Order of two Bloch levels at Γ in a body-centred tetragonal lattice with space group I4/mmm

A particle in the infinite continuum has H = −∇² + V, with

V = 0.2 C₁ + 0.2 C₂
C₁ = cos 2z
C₂ = cos x cos 3z + cos y cos 3z

The coordinates are the phases bᵢ·r of the conventional cell's reciprocal basis, so ∇² = ∂x² + ∂y² + 0.25∂z², with energies in units of ħ²b₁²/2m. Reciprocal vectors G = (h, j, l) have integer entries with h + j + l even, and |G|² = h² + j² + 0.25l².

At Bloch vector k = (0, 0, 0), sector A is even under (x, y, z) → (x, y, −z) and (x, −y, z), and odd under (−y, −x, z). Sector B is even under (−x, y, z), and odd under (−y, −x, z) and (x, y, −z). Bound their lowest levels, E_A and E_B, and Δ = E_B − E_A.

Bounds are rounded outwards (lower ones down, upper ones up). Percentages and bounds on Δ come from the printed numbers.

Term by term V ≥ −(0.2×1 + 0.2×2) = −0.6, and subdividing the cell proves V ≥ v = −0.515.

Sector A has symmetrized waves of kinetic energy 1.25, 3.25, 4, …, of which seven are needed.

function | kinetic energy t | mean square
f₁ = cos x cos z − cos y cos z | 1.25 | 1/2
f₂ = cos x cos 3z − cos y cos 3z | 3.25 | 1/2
f₃ = cos 2x − cos 2y | 4 | 1
f₄ = cos 2x cos 2z − cos 2y cos 2z | 5 | 1/2
f₅ = cos x cos 5z − cos y cos 5z | 7.25 | 1/2
f₆ = cos 2x cos 4z − cos 2y cos 4z | 8 | 1/2
f₇ = cos 2x cos 6z − cos 2y cos 6z | 13 | 1/2

C₁f₁ = (1/2) f₁ + (1/2) f₂
C₂f₁ = (1/4) f₄ + (1/4) f₆
Vf₁ = 0.1 f₁ + 0.1 f₂ + 0.05 f₄ + 0.05 f₆
C₁f₂ = (1/2) f₁ + (1/2) f₅
C₂f₂ = (1/4) f₃ + (1/4) f₇
Vf₂ = 0.1 f₁ + 0.05 f₃ + 0.1 f₅ + 0.05 f₇

So f₁ has energy θ = 1.25 + 0.1 = 1.35, and squared couplings (after normalization) w₂ = 0.1² = 0.01, w₄ = 0.05² = 0.0025 and w₆ = 0.05² = 0.0025. Orthogonal to f₁ and f₂, H ≥ t + v ≥ 4 − 0.515 = 3.485. So E = 1.3435 is a lower bound if the Schur complement of H − E on f₁ and f₂ is nonnegative. Each other function lowers that by at most the product of its couplings over t + v − E, which leaves 1/2 × [[a, b], [b, c]], with
a = 0.0065 − 0.0025/3.1415 − 0.0025/6.1415 ≥ 0.00529
c = 1.9065 − 0.005/2.1415 − 0.01/5.3915 − 0.0025/11.1415 ≥ 1.90208
b = 0.1
As a > 0 and ac ≥ b², E_A ≥ 1.3435. From above, f₁ + u f₂ has energy (1.35 + 0.2 u + 3.25 u²)/(1 + u²), and u = −0.052 gives E_A ≤ 1.3448.

Sector B starts at t = 1.25, 3.25, 5, …, of which six are needed.

function | t | mean square
g₁ = cos x sin z − cos y sin z | 1.25 | 1/2
g₂ = cos x sin 3z − cos y sin 3z | 3.25 | 1/2
g₃ = cos 2x sin 2z − cos 2y sin 2z | 5 | 1/2
g₄ = cos x sin 5z − cos y sin 5z | 7.25 | 1/2
g₅ = cos 2x sin 4z − cos 2y sin 4z | 8 | 1/2
g₆ = cos 2x sin 6z − cos 2y sin 6z | 13 | 1/2

C₁g₁ = −(1/2) g₁ + (1/2) g₂
C₂g₁ = −(1/4) g₃ + (1/4) g₅
Vg₁ = −0.1 g₁ + 0.1 g₂ − 0.05 g₃ + 0.05 g₅
C₁g₂ = (1/2) g₁ + (1/2) g₄
C₂g₂ = (1/4) g₆
Vg₂ = 0.1 g₁ + 0.1 g₄ + 0.05 g₆

Here θ = 1.25 − 0.1 = 1.15, and w₂ = 0.1² = 0.01, w₃ = 0.05² = 0.0025 and w₅ = 0.05² = 0.0025. Keeping g₁ and g₂, with E = 1.144 below 5 − 0.515:
a = 0.006 − 0.0025/3.341 − 0.0025/6.341 ≥ 0.00485
c = 2.106 − 0.01/5.591 − 0.0025/11.341 ≥ 2.10399
b = 0.1
As a > 0 and ac ≥ b², E_B ≥ 1.144. From above, g₁ + u g₂ has energy (1.15 + 0.2 u + 3.25 u²)/(1 + u²), and u = −0.048 gives E_B ≤ 1.1453.

So far −0.2008 ≤ Δ ≤ −0.1982, which already puts B lower. Now let P project on a sector's n functions of least kinetic energy, listed above or not. Ritz's upper bound ignores the rest. Schur's lower bound keeps the couplings to them, but lowers V to −0.515 among them. Aronszajn's lowers W = V + 0.515 ≥ 0 to WP(PWP)⁻¹PW, and also bounds the second level, which Temple's inequality needs.

sector | n | Ritz (upper) | Schur | Aronszajn | Temple | (upper − best lower)/splitting | time
A | 1 | 1.3500 | 1.3416 | 1.3417 | 1.3393 | 4.2% | 3 ms
A | 3 | 1.3448 | 1.3435 | 1.3435 | 1.3420 | 0.65% | 3 ms
A | 7 | 1.34406 | 1.34366 | 1.34366 | 1.34280 | 0.20% | 5 ms
A | 16 | 1.34369540 | 1.34369533 | 1.34369533 | 1.34369494 | 3.5×10⁻⁵% | 6 ms
B | 1 | 1.1500 | 1.1425 | 1.1427 | 1.1407 | 3.7% | 4 ms
B | 3 | 1.14461 | 1.14418 | 1.14418 | 1.14334 | 0.22% | 3 ms
B | 7 | 1.1442156 | 1.1442144 | 1.1442144 | 1.1442095 | 0.00060% | 5 ms

Hence −0.19948100 ≤ Δ ≤ −0.19947973, and B is lower. Among all the levels at this k (uncertified), E_A is band 10 and E_B is band 6.

First-order perturbation theory gives Δ = −0.2. Second order gives 1.35 − 0.01/2 − 0.0025/3.75 − 0.0025/6.75 ≈ 1.34396 for A, which is provably too high, by about 0.13% of |Δ|. For B it gives 1.15 − 0.01/2 − 0.0025/3.75 − 0.0025/6.75 ≈ 1.14396, which is provably too low, by about 0.13% of |Δ|.

Against E_A ≈ 1.3436953, at n = 7 the Ritz value, 1.3440512, is 0.0003559 too high and the Schur bound, 1.3436660, is 0.0000293 too low. The omitted part of the state has mean kinetic energy 8.01 and mean potential −0.01 (uncertified), where the bound assumes −0.515. Giving every omitted function the least of their kinetic energies, 8, makes the Schur bound 1.3436654, which changes its error by under 5%. Using the floor −0.6 instead makes the Schur bound 1.3436606, which multiplies its error by 1.2.